What an optimal T2′ certificate looks like

Example 1: oxaziridine, in 6-31G

Oxaziridine (CH₃NO, SMILES C1NO1). Its nuclei are fixed at these points, in Å:
C −0.018 −0.264 0.716
N 0.162 −0.477 −0.667
O −0.029 0.824 −0.127
H4 0.868 −0.382 1.333
H5 −0.961 −0.522 1.196
H6 −0.7 −0.763 −1.141
We keep 18 electrons in 30 localized RHF/6-31G orbitals, and freeze 6 core electrons. Filled in Hartree–Fock: 1 = σ(C–N), 2 = σ(C–O), 3 = σ(C–H4), 4 = σ(C–H5), 5 = sp(N), 6 = σ(N–O), 7 = σ(N–H6), 8 = sp(O), 9 = p(O). Empty: 10 = σ*(C–N), 11 = σ*(C–O), 12 = σ*(C–H4), 13 = σ*(C–H5), 14 = σ*(N–O), 15 = σ*(N–H6). Outer (empty, and beyond the valence shells): 16–19 = s, px, py, pz on C; 20–23 = s, px, py, pz on N; 24–27 = s, px, py, pz on O; 28 = s on H4; 29 = s on H5; 30 = s on H6.

H is the Hamiltonian in these orbitals, defined by its integrals rounded to doubles, and E₀ is its lowest singlet energy, in this finite basis and not the continuum. Energies are in millihartree, measured from the Hartree–Fock energy, rounded to −168.70223 hartree. Hartree–Fock means the solution that our iterations reach, which need not be the lowest. Bounds are proved, rounding errors included, and other numbers are only computed. The bounds are rounded outwards, and the windows between them come from the printed numbers. A solve can stop short of its optimum, usually by under 0.1 millihartree, so two solves of the same program can differ slightly.

A lower bound L comes from a semidefinite program that writes H − L as a sum of squares, plus terms that vanish at this electron number and spin. The P, Q and G conditions supply the squares O†O in which O is a sum of terms a_p a_q (P), of terms a†_p a†_q (Q), or of terms a†_p a_q and a constant (G). The T2′ condition supplies (C + u)†(C + u) + (C + v)(C + v)†, whose three-body parts cancel. Here C is a sum of cubic terms a†_p a_q a_r, and u and v are sums of single annihilators. We use the doublet part of T2′, in which C has spin ½ and is a sum of terms E_pq a_r, where E_pq = a†_p↑ a_q↑ + a†_p↓ a_q↓. The dual program minimizes the energy over one- and two-electron density matrices that give the vanishing terms a zero mean and no allowed square a negative one. No real state need have these relaxed density matrices. A square's mean is a quadratic form in its coefficients, so each condition says that this form's matrix has no negative eigenvalue. To write it, we normal-order the terms with respect to Hartree–Fock, and count distinct products of spin-orbital operators as orthonormal.

An upper bound comes from a trial state, for which we try two or more choices of orbitals and starting point, suggested by a rough solve with T2′, and keep the most promising. Apart from the bound, we compute the state's second-order perturbation correction, from a random sample of its terms if there are too many to sum. After the rough solve, each solve starts near the trial state's density matrices or from an earlier solution, so a relaxed value that hardly affects the lower bound can stay too close to the trial state's.

A selected-CI trial state of about 1 million determinants in localized orbitals gives E₀ ≤ −345.2, and second-order perturbation theory would lower its energy by 5.9. P, Q and G give E₀ ≥ −454.8, so the window between the bounds is 109.6 wide. Adding T2′ gives E₀ ≥ −354.6, a window of 9.4.

Where the energy is. The pair energy of two occupied orbitals is the mean of the terms of H that move an electron from each into the empty orbitals.
pair (a selection) | in the trial state | relaxed, with P, Q and G | relaxed, with T2′ too
1,1: σ(C–N), σ(C–N) | −18.1 | −24.2 | −18.6
2,2: σ(C–O), σ(C–O) | −19.4 | −24.6 | −19.8
2,6: σ(C–O), σ(N–O) | −15.9 | −19.9 | −16.5
2,9: σ(C–O), p(O) | −14.9 | −18.1 | −15.5
3,3: σ(C–H4), σ(C–H4) | −18.7 | −25.1 | −19.2
4,4: σ(C–H5), σ(C–H5) | −18.7 | −25.2 | −19.1
5,5: sp(N), sp(N) | −12.5 | −18.9 | −13.1
6,6: σ(N–O), σ(N–O) | −25.4 | −29.7 | −25.8
6,9: σ(N–O), p(O) | −14.1 | −17.2 | −14.7
7,7: σ(N–H6), σ(N–H6) | −19.3 | −25.9 | −19.7
8,9: sp(O), p(O) | −11.7 | −15.9 | −12.3

Where the slack is. The certificate isn't unique, since a conserved quantity such as N̂ times an annihilator can be moved between C and u and v. We move all of those out of C, which makes its coefficients traceless. A block's weight is the sum of its squared coefficients, its rank counts its orthogonal squares that weigh over 1 millihartree, and its slack is the mean of its squares in the trial state. The slacks add up to the window, apart from rounding. A spin multiplet of squares counts once in the rank, and in full in the weight. With T2′, the ranks can depend on how many squares our solver starts with, and need not be what the optimum requires. With P, Q and G alone:
block | rank | weight | slack
singlet P | 219 | 14000 | 8.75
triplet P | 163 | 30000 | 9.83
singlet Q | 28 | 2600 | 7.94
triplet Q | 5 | 900 | 2.50
singlet G | 203 | 38000 | 61.62
triplet G | 118 | 16000 | 18.86
With T2′:
block | rank | weight | slack
singlet P | 92 | 7000 | 0.13
triplet P | 69 | 5100 | 0.02
singlet Q | 4 | 380 | 0.07
triplet Q | 0 | under 1 | 0.00
singlet G | 17 | 2900 | 1.44
triplet G | 13 | 260 | 0.00
T2′ | 32 | 46000 | 7.68

Dressed annihilators. The Hartree–Fock state is annihilated by a_s if s is empty and by a†_s if s is filled. So call a_s the leading term of s, in u if s is empty and in v if it is filled. Let Z be the Gram matrix of the T2′ squares' coefficients, shared equally between the two spins, and let W be its block on the leading terms. Column s of Z W⁻¹ defines a square τ_s with the coefficient 1 on the leading term of s and 0 on the other leading terms. With no repulsion, W could be f − μ on the empty orbitals and μ − f on the filled ones, for the Fock matrix f and a Fermi level μ. The table compares them, for the valence orbitals and one outer orbital of each type. It then gives, in thousandths, the trial state's mean of the leading term's square alone (n_s or 1 − n_s, for one spin), its mean of τ_s, and the mean of τ_s at the relaxed density matrices of P, Q and G, where a negative value is a violation. We start the solver with each W_ss near |f_ss − μ|. We stop it once the bound has settled, so a W_ss that hardly affects the bound can still be well off its optimal value.
orbital (a selection) | f_ss | W_ss | leading term alone | τ_s | τ_s, relaxed
1 σ(C–N) | −822 | 513 | 19.8 | 0.58 | −11.0
2 σ(C–O) | −887 | 568 | 20.0 | 0.54 | −8.2
3 σ(C–H4) | −732 | 453 | 13.5 | 0.44 | −7.9
4 σ(C–H5) | −743 | 464 | 13.5 | 0.44 | −8.0
5 sp(N) | −573 | 256 | 13.0 | 0.75 | −1.3
6 σ(N–O) | −898 | 589 | 26.9 | 0.59 | −9.2
7 σ(N–H6) | −875 | 575 | 13.9 | 0.40 | −6.6
8 sp(O) | −935 | 584 | 9.7 | 0.44 | −6.4
9 p(O) | −545 | 207 | 10.6 | 0.59 | 1.8
10 σ*(C–N) | 499 | 313 | 18.9 | 0.56 | −9.6
11 σ*(C–O) | 491 | 296 | 18.8 | 0.58 | −8.6
12 σ*(C–H4) | 603 | 446 | 11.0 | 0.29 | −4.4
13 σ*(C–H5) | 596 | 438 | 11.3 | 0.31 | −4.6
14 σ*(N–O) | 377 | 174 | 29.2 | 0.81 | −11.9
15 σ*(N–H6) | 542 | 379 | 12.9 | 0.33 | −4.2
16 outer s(C) | 1144 | 1000 | 1.1 | 0.09 | −0.6
17 outer px(C) | 925 | 795 | 1.9 | 0.12 | −1.0
20 outer s(N) | 1599 | 1399 | 2.6 | 0.10 | −0.6
21 outer px(N) | 1096 | 927 | 4.6 | 0.14 | −1.1
24 outer s(O) | 1854 | 1626 | 3.6 | 0.10 | −1.1
25 outer px(O) | 1245 | 1047 | 7.4 | 0.15 | −1.5
28 outer s(H4) | 846 | 710 | 1.1 | 0.07 | 0.1

Off the diagonal:
orbitals (a selection) | f_st | W_st
2,8 (occupied) | −253 | 221
6,8 (occupied) | −248 | 211
2,6 (occupied) | −247 | 217
1,6 (occupied) | −230 | 201
12,28 (empty) | 398 | 333
13,29 (empty) | 393 | 329
15,30 (empty) | 390 | 326
24,26 (empty) | −255 | −250

Double excitations. If the state has the amplitude t on the excitation i↑ j↓ → a↑ b↓, then to first order τ_a needs the term −t E_bj a_i and τ_i the term t E_jb a_a, in order to vanish on it. First-order perturbation theory with the diagonal of f gives t = −(ai|bj)/Δ, where Δ = f_aa + f_bb − f_ii − f_jj. The trial state's counterpart is ⟨a†_a↑ a†_b↓ a_j↓ a_i↑⟩.
i,j → a,b (a selection) | (ai|bj) | Δ | first-order t | trial state | coefficient in τ_a | in τ_i
1,1 → 10,10: σ(C–N), σ(C–N) → σ*(C–N), σ*(C–N) | 171 | 2642 | −0.065 | −0.083 | 0.084 | −0.081
1,2 → 10,11: σ(C–N), σ(C–O) → σ*(C–N), σ*(C–O) | 49 | 2699 | −0.018 | −0.024 | 0.026 | −0.025
1,6 → 10,14: σ(C–N), σ(N–O) → σ*(C–N), σ*(N–O) | −75 | 2596 | 0.029 | 0.033 | −0.035 | 0.034
2,2 → 11,11: σ(C–O), σ(C–O) → σ*(C–O), σ*(C–O) | 178 | 2756 | −0.065 | −0.081 | 0.080 | −0.080
2,6 → 11,14: σ(C–O), σ(N–O) → σ*(C–O), σ*(N–O) | 85 | 2653 | −0.032 | −0.033 | 0.035 | −0.036
3,3 → 12,12: σ(C–H4), σ(C–H4) → σ*(C–H4), σ*(C–H4) | 159 | 2670 | −0.060 | −0.081 | 0.073 | −0.069
3,3 → 28,28: σ(C–H4), σ(C–H4) → outer s(H4), outer s(H4) | 71 | 3156 | −0.022 | −0.024 | 0.021 | −0.019
4,4 → 29,29: σ(C–H5), σ(C–H5) → outer s(H5), outer s(H5) | 73 | 3144 | −0.023 | −0.025 | 0.022 | −0.020
5,5 → 14,14: sp(N), sp(N) → σ*(N–O), σ*(N–O) | 47 | 1900 | −0.025 | −0.033 | 0.036 | −0.051
5,5 → 21,21: sp(N), sp(N) → outer px(N), outer px(N) | 77 | 3338 | −0.023 | −0.030 | 0.031 | −0.019
6,6 → 14,14: σ(N–O), σ(N–O) → σ*(N–O), σ*(N–O) | 204 | 2550 | −0.080 | −0.107 | 0.108 | −0.108
6,9 → 14,25: σ(N–O), p(O) → σ*(N–O), outer px(O) | 86 | 3065 | −0.028 | −0.026 | 0.028 | −0.028
8,8 → 14,14: sp(O), sp(O) → σ*(N–O), σ*(N–O) | 58 | 2624 | −0.022 | −0.025 | 0.029 | −0.038
9,9 → 25,25: p(O), p(O) → outer px(O), outer px(O) | 145 | 3580 | −0.041 | −0.045 | 0.045 | −0.029

Other terms. These are the largest coefficients of E_pq a_r in some of the τ_s. Before each we give the integral (sr|pq), to which its product with a†_s contributes.

τ_4, led by σ(C–H5):
p,q,r | (sr|pq) | coefficient
29,29,4: outer s(H5), outer s(H5), σ(C–H5) | 491 | −0.20
29,13,29: outer s(H5), σ*(C–H5), outer s(H5) | −72 | 0.17
29,29,13: outer s(H5), outer s(H5), σ*(C–H5) | −108 | 0.17
13,13,4: σ*(C–H5), σ*(C–H5), σ(C–H5) | 644 | −0.16
4,4,4: σ(C–H5), σ(C–H5), σ(C–H5) | 702 | −0.12
29,13,13: outer s(H5), σ*(C–H5), σ*(C–H5) | −30 | 0.11
13,29,4: σ*(C–H5), outer s(H5), σ(C–H5) | 127 | −0.07
4,13,13: σ(C–H5), σ*(C–H5), σ*(C–H5) | 159 | −0.07

τ_10, led by σ*(C–N):
p,q,r | (sr|pq) | coefficient
5,5,1: sp(N), sp(N), σ(C–N) | −154 | −0.12
7,7,1: σ(N–H6), σ(N–H6), σ(C–N) | −132 | −0.09
4,4,1: σ(C–H5), σ(C–H5), σ(C–N) | 102 | 0.09
3,3,1: σ(C–H4), σ(C–H4), σ(C–N) | 101 | 0.09
10,1,1: σ*(C–N), σ(C–N), σ(C–N) | 171 | 0.08
13,13,1: σ*(C–H5), σ*(C–H5), σ(C–N) | 99 | 0.08
15,15,1: σ*(N–H6), σ*(N–H6), σ(C–N) | −120 | −0.08
12,12,1: σ*(C–H4), σ*(C–H4), σ(C–N) | 98 | 0.08

τ_11, led by σ*(C–O):
p,q,r | (sr|pq) | coefficient
8,8,8: sp(O), sp(O), sp(O) | 55 | 0.13
8,8,2: sp(O), sp(O), σ(C–O) | −188 | −0.12
9,9,2: p(O), p(O), σ(C–O) | −177 | −0.11
3,3,2: σ(C–H4), σ(C–H4), σ(C–O) | 96 | 0.08
4,4,2: σ(C–H5), σ(C–H5), σ(C–O) | 95 | 0.08
11,2,2: σ*(C–O), σ(C–O), σ(C–O) | 178 | 0.08
25,25,2: outer px(O), outer px(O), σ(C–O) | −134 | −0.08
13,13,2: σ*(C–H5), σ*(C–H5), σ(C–O) | 92 | 0.08

How the squares rebuild H. The term a†_s↑ a†_p↓ a_q↓ a_r↑ has the coefficient (sr|pq) in H. The T2′ squares supply it through products of a cubic term with a single operator from u or v, which can carry any of the four indices, and through products of two cubic terms. Up to rounding, the parts in each row add up to the integral.
integral (a selection) | value | single s | single r | single p | single q | two cubic terms | P | Q and G
(2,11|2,11) | 178 | 41 | 25 | 41 | 25 | 8 | 2 | 35
(3,28|12,28) | −71 | −14 | −19 | 1 | −23 | 2 | −18 | −1
(4,29|13,29) | −72 | −15 | −19 | 1 | −22 | 3 | −18 | −1
(6,8|6,8) | 50 | −6 | 18 | −6 | 18 | −1 | 0 | 25
(6,8|14,8) | −49 | 2 | −20 | −3 | −21 | −4 | 0 | −3
(6,14|6,14) | 204 | 52 | 20 | 52 | 20 | 17 | 1 | 40
(8,9|8,9) | 127 | 24 | 13 | 24 | 13 | 2 | 0 | 52
(8,9|24,25) | 88 | 30 | 18 | 10 | 16 | 12 | 0 | 0
(12,28|12,28) | 84 | −4 | −16 | −4 | −16 | −5 | 130 | 1
(15,30|15,30) | 92 | −3 | −8 | −3 | −8 | −7 | 120 | 1

Example 2: oxaziridine with its N–O bond stretched to 1.60 Å, in the valence orbitals of 6-31G

The definitions and methods carry over from above, with every symbol now referring to this example.

Oxaziridine (CH₃NO, SMILES C1NO1), with its N–O bond stretched from 1.42 to 1.60 Å. Its nuclei are fixed at these points, in Å:
C −0.019 −0.252 0.685
N 0.175 −0.569 −0.684
O −0.04 0.896 −0.081
H4 0.866 −0.383 1.308
H5 −0.954 −0.521 1.182
H6 −0.702 −0.77 −1.166
We keep 18 electrons in 15 localized RHF/6-31G valence orbitals, freeze 6 core electrons and leave out everything beyond the span of the intrinsic atomic orbitals (built on a minimal ANO-RCC basis). Filled in Hartree–Fock: 1 = σ(C–N), 2 = σ(C–O), 3 = σ(C–H4), 4 = σ(C–H5), 5 = sp(N), 6 = σ(N–O), 7 = σ(N–H6), 8 = s(O), 9 = p(O). Empty: 10 = σ*(C–N), 11 = σ*(C–O), 12 = σ*(C–H4), 13 = σ*(C–H5), 14 = σ*(N–O), 15 = σ*(N–H6).

Energies are in millihartree, measured from the Hartree–Fock energy, rounded to −168.70437 hartree.

A selected-CI trial state of about 1.4 million determinants in localized orbitals gives E₀ ≤ −195.9, and second-order perturbation theory would lower its energy by 0.01. P, Q and G give E₀ ≥ −248.0, so the window between the bounds is 52.1 wide. Adding T2′ gives E₀ ≥ −197.8, a window of 1.9.

Where the energy is.
pair (a selection) | in the trial state | relaxed, with P, Q and G | relaxed, with T2′ too
1,1: σ(C–N), σ(C–N) | −15.4 | −18.9 | −15.6
1,6: σ(C–N), σ(N–O) | −11.1 | −14.0 | −11.2
1,7: σ(C–N), σ(N–H6) | −4.8 | −6.3 | −4.9
2,2: σ(C–O), σ(C–O) | −15.8 | −18.7 | −15.9
2,6: σ(C–O), σ(N–O) | −15.6 | −18.1 | −15.8
3,3: σ(C–H4), σ(C–H4) | −15.4 | −19.8 | −15.5
4,4: σ(C–H5), σ(C–H5) | −15.2 | −19.7 | −15.3
5,5: sp(N), sp(N) | −4.1 | −6.9 | −4.2
6,6: σ(N–O), σ(N–O) | −32.6 | −33.6 | −32.6
6,7: σ(N–O), σ(N–H6) | −4.7 | −6.0 | −4.8
7,7: σ(N–H6), σ(N–H6) | −16.2 | −19.4 | −16.3

Where the slack is. With P, Q and G alone:
block | rank | weight | slack
singlet P | 14 | 700 | 1.63
triplet P | 2 | 460 | 0.90
singlet Q | 43 | 5100 | 6.36
triplet Q | 23 | 5000 | 5.13
singlet G | 61 | 13000 | 29.28
triplet G | 33 | 5100 | 8.69
With T2′:
block | rank | weight | slack
singlet P | 5 | 450 | 0.04
triplet P | 0 | under 1 | 0.00
singlet Q | 13 | 2200 | 0.05
triplet Q | 3 | 130 | 0.00
singlet G | 7 | 1300 | 0.42
triplet G | 5 | 120 | 0.00
T2′ | 16 | 14000 | 1.30

Dressed annihilators.
orbital | f_ss | W_ss | leading term alone | τ_s | τ_s, relaxed
1 σ(C–N) | −842 | 472 | 17.4 | 0.16 | −6.0
2 σ(C–O) | −865 | 490 | 18.2 | 0.16 | −3.9
3 σ(C–H4) | −730 | 412 | 11.6 | 0.09 | −5.0
4 σ(C–H5) | −742 | 421 | 11.4 | 0.09 | −4.9
5 sp(N) | −598 | 219 | 5.9 | 0.17 | −1.1
6 σ(N–O) | −763 | 419 | 41.6 | 0.28 | −6.2
7 σ(N–H6) | −885 | 539 | 12.1 | 0.07 | −3.7
8 s(O) | −966 | 566 | 4.0 | 0.07 | −1.2
9 p(O) | −534 | 140 | 2.3 | 0.16 | −0.5
10 σ*(C–N) | 510 | 373 | 19.0 | 0.20 | −9.2
11 σ*(C–O) | 502 | 348 | 18.3 | 0.19 | −7.2
12 σ*(C–H4) | 597 | 518 | 11.9 | 0.08 | −6.2
13 σ*(C–H5) | 591 | 514 | 12.0 | 0.09 | −6.5
14 σ*(N–O) | 228 | 111 | 50.3 | 0.67 | −2.9
15 σ*(N–H6) | 536 | 441 | 13.0 | 0.08 | −4.0

Off the diagonal:
orbitals (a selection) | f_st | W_st
2,8 (occupied) | −267 | 239
2,6 (occupied) | −234 | 207
6,8 (occupied) | −224 | 188
1,6 (occupied) | −219 | 193
10,11 (empty) | 119 | 99
13,15 (empty) | −64 | −56
10,14 (empty) | −54 | −35
10,15 (empty) | 53 | 43

Double excitations.
i,j → a,b (a selection) | (ai|bj) | Δ | first-order t | trial state | coefficient in τ_a | in τ_i
1,1 → 10,10: σ(C–N), σ(C–N) → σ*(C–N), σ*(C–N) | 168 | 2704 | −0.062 | −0.086 | 0.080 | −0.085
1,2 → 10,11: σ(C–N), σ(C–O) → σ*(C–N), σ*(C–O) | 41 | 2719 | −0.015 | −0.023 | 0.021 | −0.022
1,6 → 10,14: σ(C–N), σ(N–O) → σ*(C–N), σ*(N–O) | −78 | 2343 | 0.033 | 0.042 | −0.042 | 0.046
1,6 → 14,14: σ(C–N), σ(N–O) → σ*(N–O), σ*(N–O) | −5 | 2061 | 0.002 | 0.028 | −0.028 | 0.022
1,7 → 10,15: σ(C–N), σ(N–H6) → σ*(C–N), σ*(N–H6) | −58 | 2773 | 0.021 | 0.023 | −0.022 | 0.023
2,2 → 11,11: σ(C–O), σ(C–O) → σ*(C–O), σ*(C–O) | 169 | 2734 | −0.062 | −0.084 | 0.076 | −0.087
2,6 → 11,14: σ(C–O), σ(N–O) → σ*(C–O), σ*(N–O) | 83 | 2358 | −0.035 | −0.040 | 0.040 | −0.048
2,6 → 14,14: σ(C–O), σ(N–O) → σ*(N–O), σ*(N–O) | −29 | 2084 | 0.014 | 0.041 | −0.039 | 0.044
2,8 → 11,11: σ(C–O), s(O) → σ*(C–O), σ*(C–O) | −14 | 2835 | 0.005 | 0.019 | −0.020 | 0.021
3,3 → 12,12: σ(C–H4), σ(C–H4) → σ*(C–H4), σ*(C–H4) | 159 | 2654 | −0.060 | −0.090 | 0.070 | −0.078
4,4 → 13,13: σ(C–H5), σ(C–H5) → σ*(C–H5), σ*(C–H5) | 159 | 2666 | −0.060 | −0.089 | 0.068 | −0.079
5,5 → 10,10: sp(N), sp(N) → σ*(C–N), σ*(C–N) | 35 | 2216 | −0.016 | −0.020 | 0.021 | −0.020
5,5 → 14,14: sp(N), sp(N) → σ*(N–O), σ*(N–O) | 52 | 1652 | −0.031 | −0.037 | 0.040 | −0.042
5,5 → 15,15: sp(N), sp(N) → σ*(N–H6), σ*(N–H6) | 33 | 2268 | −0.015 | −0.019 | 0.018 | −0.016
5,6 → 14,14: sp(N), σ(N–O) → σ*(N–O), σ*(N–O) | −9 | 1817 | 0.005 | 0.019 | −0.027 | 0.024
6,6 → 10,14: σ(N–O), σ(N–O) → σ*(C–N), σ*(N–O) | 16 | 2264 | −0.007 | −0.021 | 0.020 | −0.020
6,6 → 14,14: σ(N–O), σ(N–O) → σ*(N–O), σ*(N–O) | 197 | 1982 | −0.099 | −0.158 | 0.182 | −0.160
6,7 → 14,15: σ(N–O), σ(N–H6) → σ*(N–O), σ*(N–H6) | 58 | 2412 | −0.024 | −0.025 | 0.031 | −0.027
6,8 → 14,14: σ(N–O), s(O) → σ*(N–O), σ*(N–O) | −12 | 2185 | 0.005 | 0.025 | −0.037 | 0.029
7,7 → 15,15: σ(N–H6), σ(N–H6) → σ*(N–H6), σ*(N–H6) | 172 | 2842 | −0.061 | −0.091 | 0.073 | −0.082
8,8 → 11,11: s(O), s(O) → σ*(C–O), σ*(C–O) | 49 | 2936 | −0.017 | −0.021 | 0.025 | −0.025
8,8 → 14,14: s(O), s(O) → σ*(N–O), σ*(N–O) | 59 | 2388 | −0.025 | −0.025 | 0.024 | −0.030

Other terms.

τ_1, led by σ(C–N):
p,q,r | (sr|pq) | coefficient
5,5,10: sp(N), sp(N), σ*(C–N) | −150 | 0.14
7,7,10: σ(N–H6), σ(N–H6), σ*(C–N) | −130 | 0.11
15,15,10: σ*(N–H6), σ*(N–H6), σ*(C–N) | −117 | 0.11
3,3,10: σ(C–H4), σ(C–H4), σ*(C–N) | 98 | −0.10
4,4,10: σ(C–H5), σ(C–H5), σ*(C–N) | 100 | −0.10
12,12,10: σ*(C–H4), σ*(C–H4), σ*(C–N) | 96 | −0.10
13,13,10: σ*(C–H5), σ*(C–H5), σ*(C–N) | 98 | −0.10
14,14,10: σ*(N–O), σ*(N–O), σ*(C–N) | −101 | 0.09

τ_2, led by σ(C–O):
p,q,r | (sr|pq) | coefficient
8,8,11: s(O), s(O), σ*(C–O) | −181 | 0.15
9,9,11: p(O), p(O), σ*(C–O) | −172 | 0.13
3,3,11: σ(C–H4), σ(C–H4), σ*(C–O) | 91 | −0.10
4,4,11: σ(C–H5), σ(C–H5), σ*(C–O) | 91 | −0.10
12,12,11: σ*(C–H4), σ*(C–H4), σ*(C–O) | 87 | −0.09
13,13,11: σ*(C–H5), σ*(C–H5), σ*(C–O) | 88 | −0.09
2,11,11: σ(C–O), σ*(C–O), σ*(C–O) | 169 | −0.09
8,8,14: s(O), s(O), σ*(N–O) | 51 | −0.08

τ_11, led by σ*(C–O):
p,q,r | (sr|pq) | coefficient
8,8,2: s(O), s(O), σ(C–O) | −181 | −0.12
9,9,2: p(O), p(O), σ(C–O) | −172 | −0.11
8,8,8: s(O), s(O), s(O) | 62 | 0.11
3,3,2: σ(C–H4), σ(C–H4), σ(C–O) | 91 | 0.08
4,4,2: σ(C–H5), σ(C–H5), σ(C–O) | 91 | 0.08
11,2,2: σ*(C–O), σ(C–O), σ(C–O) | 169 | 0.08
13,13,2: σ*(C–H5), σ*(C–H5), σ(C–O) | 88 | 0.07
12,12,2: σ*(C–H4), σ*(C–H4), σ(C–O) | 87 | 0.07

τ_14, led by σ*(N–O):
p,q,r | (sr|pq) | coefficient
5,5,6: sp(N), sp(N), σ(N–O) | 162 | 0.29
8,8,6: s(O), s(O), σ(N–O) | −206 | −0.29
9,9,6: p(O), p(O), σ(N–O) | −189 | −0.26
7,7,6: σ(N–H6), σ(N–H6), σ(N–O) | 138 | 0.22
2,2,6: σ(C–O), σ(C–O), σ(N–O) | −150 | −0.21
15,15,6: σ*(N–H6), σ*(N–H6), σ(N–O) | 122 | 0.20
6,14,6: σ(N–O), σ*(N–O), σ(N–O) | 197 | 0.20
14,6,6: σ*(N–O), σ(N–O), σ(N–O) | 197 | 0.18

How the squares rebuild H.
integral (a selection) | value | single s | single r | single p | single q | two cubic terms | P | Q and G
(2,8|11,8) | −37 | −1 | −8 | −5 | −6 | 1 | 0 | −19
(6,8|6,8) | 58 | −5 | 2 | −5 | 2 | −7 | 0 | 71
(6,8|14,8) | −55 | 2 | −15 | −5 | −15 | −1 | 0 | −22
(6,14|6,14) | 197 | 48 | 20 | 48 | 20 | 18 | 1 | 42
(6,14|10,14) | −28 | −10 | −3 | −6 | −4 | −3 | 0 | −3
(6,14|11,14) | −32 | −13 | −4 | −7 | −3 | −2 | 0 | −4
(7,15|7,15) | 172 | 40 | 33 | 40 | 33 | −16 | 10 | 34
(8,9|8,9) | 131 | −6 | 3 | −6 | 3 | 0 | 0 | 136
(10,13|10,13) | 24 | 2 | −8 | 2 | −8 | −3 | 38 | 1
(11,12|11,12) | 24 | 2 | −8 | 2 | −8 | −2 | 37 | 1

Example 3: the singlet C₂H₃NO (SMILES [C]=NCO) with its O–H7 bond stretched to 1.65 Å, in 6-31G

The definitions and methods carry over from above, with every symbol now referring to this example.

The singlet C₂H₃NO (SMILES [C]=NCO, with its heavy atoms numbered from the left), with its O–H7 bond stretched from 0.96 to 1.65 Å. Its nuclei are fixed at these points, in Å:
C1 −0.037 −0.32 −1.894
N −0.018 0.122 −0.819
C3 0.021 0.596 0.505
O −0.123 −0.423 1.443
H5 −0.821 1.281 0.657
H6 0.97 1.145 0.633
H7 1.06 −1.554 1.237
We keep 22 electrons in 38 localized RHF/6-31G orbitals, and freeze 8 core electrons. Filled in Hartree–Fock: 1 = sp(C1), 2 = σ(C1–N), 3 = π(C1–N), 4 = π′(C1–N), 5 = σ(N–C3), 6 = σ(C3–O), 7 = σ(C3–H5), 8 = σ(C3–H6), 9 = sp(O), 10 = p(O), 11 = σ(O–H7). Empty: 12 = σ*(C1–N), 13 = π*(C1–N), 14 = π*′(C1–N), 15 = σ*(N–C3), 16 = σ*(C3–O), 17 = σ*(C3–H5), 18 = σ*(C3–H6), 19 = σ*(O–H7). Outer (empty, and beyond the valence shells): 20–23 = s, px, py, pz on C1; 24–27 = s, px, py, pz on N; 28–31 = s, px, py, pz on C3; 32–35 = s, px, py, pz on O; 36 = s on H5; 37 = s on H6; 38 = s on H7.

Energies are in millihartree, measured from the Hartree–Fock energy, rounded to −206.50279 hartree.

A selected-CI trial state of about 1 million determinants in localized orbitals gives E₀ ≤ −457.2, and second-order perturbation theory would lower its energy by 14.2. P, Q and G give E₀ ≥ −613.6, so the window between the bounds is 156.4 wide. Adding T2′ gives E₀ ≥ −477.8, a window of 20.6.

Where the energy is.
pair (a selection) | in the trial state | relaxed, with P, Q and G | relaxed, with T2′ too
1,1: sp(C1), sp(C1) | −19.0 | −27.6 | −20.1
2,3: σ(C1–N), π(C1–N) | −16.3 | −22.3 | −17.3
2,4: σ(C1–N), π′(C1–N) | −16.6 | −22.5 | −17.6
3,3: π(C1–N), π(C1–N) | −17.7 | −22.3 | −18.5
3,4: π(C1–N), π′(C1–N) | −29.8 | −37.4 | −31.2
4,4: π′(C1–N), π′(C1–N) | −18.6 | −23.0 | −19.3
5,5: σ(N–C3), σ(N–C3) | −13.9 | −21.6 | −14.5
6,6: σ(C3–O), σ(C3–O) | −17.7 | −23.9 | −18.3
6,10: σ(C3–O), p(O) | −14.6 | −18.9 | −15.9
7,7: σ(C3–H5), σ(C3–H5) | −18.5 | −25.6 | −19.3
8,8: σ(C3–H6), σ(C3–H6) | −18.8 | −25.7 | −19.5
11,11: σ(O–H7), σ(O–H7) | −52.3 | −52.9 | −52.7

Where the slack is. With P, Q and G alone:
block | rank | weight | slack
singlet P | 356 | 20000 | 14.32
triplet P | 259 | 41000 | 13.36
singlet Q | 40 | 3100 | 11.82
triplet Q | 9 | 770 | 2.43
singlet G | 304 | 46000 | 88.44
triplet G | 176 | 20000 | 25.83
With T2′:
block | rank | weight | slack
singlet P | 113 | 7500 | 0.29
triplet P | 76 | 4700 | 0.02
singlet Q | 6 | 630 | 0.23
triplet Q | 0 | under 1 | 0.00
singlet G | 25 | 3700 | 2.83
triplet G | 17 | 470 | 0.01
T2′ | 42 | 60000 | 17.03

Dressed annihilators. Here W is nearly singular, so in forming the τ_s we don't count the leading term of 19.
orbital (a selection) | f_ss | W_ss | leading term alone | τ_s | τ_s, relaxed
1 sp(C1) | −502 | 91 | 20.8 | 2.20 | 6.9
2 σ(C1–N) | −1194 | 734 | 8.7 | 0.58 | −6.7
3 π(C1–N) | −530 | 174 | 28.2 | 1.49 | −9.4
4 π′(C1–N) | −525 | 169 | 28.8 | 1.46 | −8.0
5 σ(N–C3) | −968 | 555 | 13.2 | 0.93 | −13.4
6 σ(C3–O) | −1000 | 590 | 16.1 | 0.97 | −9.8
7 σ(C3–H5) | −730 | 383 | 14.8 | 1.18 | −12.0
8 σ(C3–H6) | −727 | 372 | 13.9 | 1.04 | −9.4
9 sp(O) | −924 | 474 | 10.9 | 1.03 | −6.5
10 p(O) | −529 | 112 | 10.5 | 1.54 | 2.2
11 σ(O–H7) | −553 | 238 | 85.2 | 1.59 | −11.3
12 σ*(C1–N) | 1092 | 975 | 8.8 | 0.42 | −5.2
13 π*(C1–N) | 272 | 233 | 30.6 | 1.23 | −19.0
14 π*′(C1–N) | 278 | 239 | 30.9 | 1.13 | −19.1
15 σ*(N–C3) | 610 | 487 | 13.5 | 1.03 | −12.4
16 σ*(C3–O) | 528 | 412 | 16.2 | 0.96 | −10.6
17 σ*(C3–H5) | 578 | 493 | 10.4 | 0.53 | −4.0
18 σ*(C3–H6) | 573 | 496 | 11.2 | 0.59 | −5.1
19 σ*(O–H7) | 81 | 37 | 86.9 | – | –
20 outer s(C1) | 811 | 702 | 4.0 | 0.26 | −0.2
21 outer px(C1) | 771 | 694 | 1.3 | 0.16 | −0.5
24 outer s(N) | 1485 | 1368 | 1.4 | 0.18 | −0.9
25 outer px(N) | 1077 | 964 | 3.2 | 0.23 | −1.1
32 outer s(O) | 1760 | 1591 | 3.5 | 0.19 | −1.0
33 outer px(O) | 1312 | 1135 | 4.9 | 0.29 | −1.8
36 outer s(H5) | 851 | 782 | 1.0 | 0.12 | 0.0

Off the diagonal:
orbitals (a selection) | f_st | W_st
6,9 (occupied) | −317 | 269
9,11 (occupied) | −153 | 131
2,5 (occupied) | −153 | 132
1,2 (occupied) | −122 | 109
17,36 (empty) | 397 | 330
18,37 (empty) | 393 | 332
12,23 (empty) | −276 | −231
26,27 (empty) | 223 | 218

Double excitations.
i,j → a,b (a selection) | (ai|bj) | Δ | first-order t | trial state | coefficient in τ_a | in τ_i
1,1 → 13,13: sp(C1), sp(C1) → π*(C1–N), π*(C1–N) | 74 | 1548 | −0.048 | −0.074 | 0.076 | −0.114
1,1 → 14,14: sp(C1), sp(C1) → π*′(C1–N), π*′(C1–N) | 73 | 1560 | −0.047 | −0.071 | 0.075 | −0.107
1,1 → 20,20: sp(C1), sp(C1) → outer s(C1), outer s(C1) | 77 | 2626 | −0.029 | −0.033 | 0.034 | 0.009
2,2 → 12,12: σ(C1–N), σ(C1–N) → σ*(C1–N), σ*(C1–N) | 149 | 4572 | −0.033 | −0.036 | 0.034 | −0.033
2,3 → 12,13: σ(C1–N), π(C1–N) → σ*(C1–N), π*(C1–N) | 108 | 3088 | −0.035 | −0.034 | 0.033 | −0.032
2,4 → 12,14: σ(C1–N), π′(C1–N) → σ*(C1–N), π*′(C1–N) | 110 | 3089 | −0.036 | −0.035 | 0.034 | −0.032
3,3 → 13,13: π(C1–N), π(C1–N) → π*(C1–N), π*(C1–N) | 134 | 1604 | −0.084 | −0.097 | 0.097 | −0.109
3,4 → 13,14: π(C1–N), π′(C1–N) → π*(C1–N), π*′(C1–N) | 109 | 1605 | −0.068 | −0.066 | 0.074 | −0.083
4,4 → 14,14: π′(C1–N), π′(C1–N) → π*′(C1–N), π*′(C1–N) | 139 | 1606 | −0.087 | −0.101 | 0.100 | −0.118
5,5 → 15,15: σ(N–C3), σ(N–C3) → σ*(N–C3), σ*(N–C3) | 163 | 3156 | −0.052 | −0.065 | 0.062 | −0.061
6,6 → 16,16: σ(C3–O), σ(C3–O) → σ*(C3–O), σ*(C3–O) | 181 | 3056 | −0.059 | −0.075 | 0.070 | −0.074
6,11 → 16,19: σ(C3–O), σ(O–H7) → σ*(C3–O), σ*(O–H7) | −75 | 2162 | 0.035 | 0.027 | −0.031 | 0.036
7,7 → 17,17: σ(C3–H5), σ(C3–H5) → σ*(C3–H5), σ*(C3–H5) | 158 | 2616 | −0.060 | −0.081 | 0.078 | −0.063
7,7 → 36,36: σ(C3–H5), σ(C3–H5) → outer s(H5), outer s(H5) | 70 | 3162 | −0.022 | −0.023 | 0.021 | −0.017
7,11 → 19,19: σ(C3–H5), σ(O–H7) → σ*(O–H7), σ*(O–H7) | 9 | 1445 | −0.006 | −0.031 | – | −0.036
8,8 → 18,18: σ(C3–H6), σ(C3–H6) → σ*(C3–H6), σ*(C3–H6) | 159 | 2600 | −0.061 | −0.083 | 0.078 | −0.067
8,8 → 37,37: σ(C3–H6), σ(C3–H6) → outer s(H6), outer s(H6) | 72 | 3152 | −0.023 | −0.024 | 0.023 | −0.017
9,9 → 19,19: sp(O), sp(O) → σ*(O–H7), σ*(O–H7) | 50 | 2010 | −0.025 | −0.023 | – | −0.047
9,11 → 19,19: sp(O), σ(O–H7) → σ*(O–H7), σ*(O–H7) | −4 | 1639 | 0.002 | 0.039 | – | 0.042
11,11 → 19,19: σ(O–H7), σ(O–H7) → σ*(O–H7), σ*(O–H7) | 195 | 1268 | −0.154 | −0.252 | – | −0.225

Other terms.

τ_4, led by π′(C1–N):
p,q,r | (sr|pq) | coefficient
1,1,14: sp(C1), sp(C1), π*′(C1–N) | 114 | −0.22
20,20,14: outer s(C1), outer s(C1), π*′(C1–N) | 70 | −0.17
25,25,4: outer px(N), outer px(N), π′(C1–N) | 477 | −0.16
21,21,14: outer px(C1), outer px(C1), π*′(C1–N) | 81 | −0.15
23,23,14: outer pz(C1), outer pz(C1), π*′(C1–N) | 60 | −0.15
22,22,14: outer py(C1), outer py(C1), π*′(C1–N) | 65 | −0.13
25,25,14: outer px(N), outer px(N), π*′(C1–N) | −102 | 0.13
4,14,14: π′(C1–N), π*′(C1–N), π*′(C1–N) | 139 | −0.12

τ_6, led by σ(C3–O):
p,q,r | (sr|pq) | coefficient
9,9,16: sp(O), sp(O), σ*(C3–O) | −173 | 0.12
10,10,16: p(O), p(O), σ*(C3–O) | −172 | 0.12
9,9,9: sp(O), sp(O), sp(O) | −3 | 0.11
33,33,16: outer px(O), outer px(O), σ*(C3–O) | −135 | 0.11
35,35,16: outer pz(O), outer pz(O), σ*(C3–O) | −133 | 0.11
34,34,16: outer py(O), outer py(O), σ*(C3–O) | −127 | 0.11
32,32,16: outer s(O), outer s(O), σ*(C3–O) | −105 | 0.10
6,6,6: σ(C3–O), σ(C3–O), σ(C3–O) | 807 | −0.09

How the squares rebuild H.
integral (a selection) | value | single s | single r | single p | single q | two cubic terms | P | Q and G
(2,4|2,4) | 82 | 24 | 6 | 24 | 6 | 5 | 0 | 16
(2,4|24,25) | 52 | 22 | 10 | 3 | 6 | 11 | 0 | 0
(6,16|6,16) | 181 | 39 | 32 | 39 | 32 | 3 | 2 | 36
(9,10|9,10) | 119 | 15 | 6 | 15 | 6 | 1 | 0 | 76
(9,10|32,35) | 55 | 19 | 7 | 6 | 16 | 6 | 0 | 0
(9,11|9,19) | 54 | 22 | 0 | 23 | 2 | 2 | −1 | 6
(11,19|11,19) | 195 | 49 | 9 | 49 | 9 | 26 | 28 | 25
(11,19|33,19) | −78 | −8 | −1 | −29 | 0 | −18 | −4 | −18
(11,19|38,19) | −77 | −7 | −1 | −21 | −1 | −5 | −47 | 4
(17,36|17,36) | 83 | −2 | −13 | −2 | −13 | −3 | 114 | 1
(19,38|19,38) | 111 | 0 | 65 | 0 | 65 | −2 | −18 | 0